Bounds on the magnetization of the Hubbard model on the three-leg ladder at n = 1

Spin-½ electrons move on an infinite one-dimensional lattice with sites A, B and C in each cell. Each cell's bonds, with the far end's cell offset in brackets, are of three types:
  α (legs): A–A(1), C–C(1)
  β (legs): B–B(1)
  γ (rungs): A–B, B–C
Coordination numbers are 3 for A and C, and 4 for B.

  H = −Σ_bonds t T_ij + Σ_sites (U/2) q_i²,

with T_ij = Σ_σ (c†_iσ c_jσ + h.c.) and q_i = n_i − 1. Here t = 1 and U = 2. There is n = 1 electron per site. Let m be twice the total Sᶻ per site, and e(m) the lowest energy per site at that m. How large can m be in a ground state, with and without a field term −b m?

Bounds are rounded outwards (lower ones down, upper ones up), the lines' intercepts down and trial values Φ up; a tiny safety margin can shift even round values. Percentages come from the printed numbers, and the percentage of saturation is rounded up.

Lower bounds come from Anderson's argument. In a symmetry-averaged state equivalent terms have equal means, so one cell of H − 2bSᶻ has the same mean as any cluster operator h with the same total coefficient for each type of term. That mean is at least the lowest level of h over all particle numbers. The equivalent sites are A ~ C. The coefficients are optimized on the sites A0 B0 A1 B1, and then on A0 B0 C0 A1 B1 C1 B2, there with T_ij and S_i·S_j allowed on further pairs (S_i the spin at i), in 2 s a point. Sites are named by position, so B1 is site B of cell 1. Upper bounds are from matrix-product states of bond dimension up to 56. The gap between the two is given relative to the energy 1.014 that the lowest trial state gains over uncorrelated sites, filled at random so as to minimize just the on-site terms. These have energy 0.

At m = 1/9, with sites numbered from 1 as listed, the coefficients on four sites, at b = 0.43, round to
  h = −2 T_13 − T_24 − 2(T_12 + T_34)/2 + 2(q_1² + q_3²)/2 + (q_2² + q_4²)/2 − 1.72(Sᶻ_1 + Sᶻ_3)/2 − 0.86(Sᶻ_2 + Sᶻ_4)/2.
With 0, 1, 2, … electrons the lowest levels are about 3.00, −0.89, −3.48, −4.49, −4.722, −4.49, −3.48, −0.89, 3.00. The proved minimum gives e ≥ [−4.7217 + 0.43 × 1/3]/3 ≥ −1.527. A separate certificate, not shown, has less rounded coefficients, and its own minimum over all particle numbers gives −1.526.

At m = 7/9, the coefficients on four sites, at b = 2.717, round to
  h = −2 T_13 − T_24 − 2(T_12 + T_34)/2 + 2(q_1² + q_3²)/2 + (q_2² + q_4²)/2 − 10.868(Sᶻ_1 + Sᶻ_3)/2 − 5.434(Sᶻ_2 + Sᶻ_4)/2.
The levels are about 3.00, −3.03, −5.58, −7.95, −8.151, −7.95, −5.58, −3.03, 3.00. The proved minimum gives e ≥ [−8.1511 + 2.717 × 7/3]/3 ≥ −0.604.

The table's other lower bounds, including all those on 7 sites, come from separate certificates that are not shown. Unless stated otherwise, what follows uses the better lower bound in each row. Full polarization is m = 1. Each certificate holds at every m, as a line of slope b below e(m).
m | lower bound, 4 sites | lower bound, 7 sites | upper bound | gap | the better bound's line
0 | −1.574 | −1.463 | −1.014 | 44% | −1.463
1/9 | −1.526 | −1.451 | −0.978 | 47% | −1.5 + 0.437m
1/3 | −1.429 | −1.324 | −0.951 | 37% | −1.667 + 1.028m
5/9 | −1.207 | −0.982 | −0.781 | 20% | −1.864 + 1.586m
2/3 | −0.906 | −0.806 | −0.651 | 15% | −1.865 + 1.588m
7/9 | −0.604 | −0.581 | −0.496 | 8.4% | −2.611 + 2.61m
The fully polarized state is a single product state, with e(1) = 0 exactly.

Without a field, no line may lie above a trial energy at the ground state's m. Here the state with m = 0 reaches −1.014, so m ≤ (−1.014 + 1.865)/1.588 ≤ 0.54. That is 54% of saturation at most. The lattice is bipartite with equal sublattices and half filled, so by Lieb's theorem finite periodic samples of even length have singlet ground states. By convexity and spin reversal e(0) is the minimum, so full polarization costs at least 0.000 + 1.014 = 1.014 and at most 0.000 + 1.463 = 1.463 per site. To beat the state with m = 7/9, saturation needs b ≥ (0.000 + 0.496)/(2/9) ≥ 2.232.

In a field, m minimizes e − bm. A line a + sm and a trial value Φ of e − bm then require a + (s − b)m ≤ Φ.
  At b = 0.5 the state with m = 1/3 reaches −1.117, so m ≤ (−1.117 + 1.865)/(1.588 − 0.5) ≤ 0.69.
  At b = 1 the state with m = 5/9 reaches −1.336, so m ≤ (−1.336 + 2.611)/(2.61 − 1) ≤ 0.80.
  At b = 1.6 the state with m = 7/9 reaches −1.740, so m ≥ (−1.740 + 1.500)/(0.437 − 1.6) ≥ 0.20 and m ≤ (−1.740 + 2.611)/(2.61 − 1.6) ≤ 0.87.
  At b = 2.1 the state with m = 7/9 reaches −2.129, so m ≥ (−2.129 + 1.865)/(1.588 − 2.1) ≥ 0.51 and m ≤ (−2.129 + 2.611)/(2.61 − 2.1) ≤ 0.95.

Convexity also brackets the field that holds a given m between chords (lower limits under 0.01 are left out):
  m = 1/9: b ≤ (−0.496 + 1.451)/(2/3) ≤ 1.44
  m = 1/3: b ≤ (−0.496 + 1.324)/(4/9) ≤ 1.87
  m = 5/9: b ≥ (−0.982 + 1.014)/(5/9) ≥ 0.05 and b ≤ (−0.496 + 0.982)/(2/9) ≤ 2.19
  m = 2/3: b ≥ (−0.806 + 0.951)/(1/3) ≥ 0.43 and b ≤ (0.000 + 0.806)/(1/3) ≤ 2.42
  m = 7/9: b ≥ (−0.581 + 0.781)/(2/9) ≥ 0.90 and b ≤ (0.000 + 0.581)/(2/9) ≤ 2.62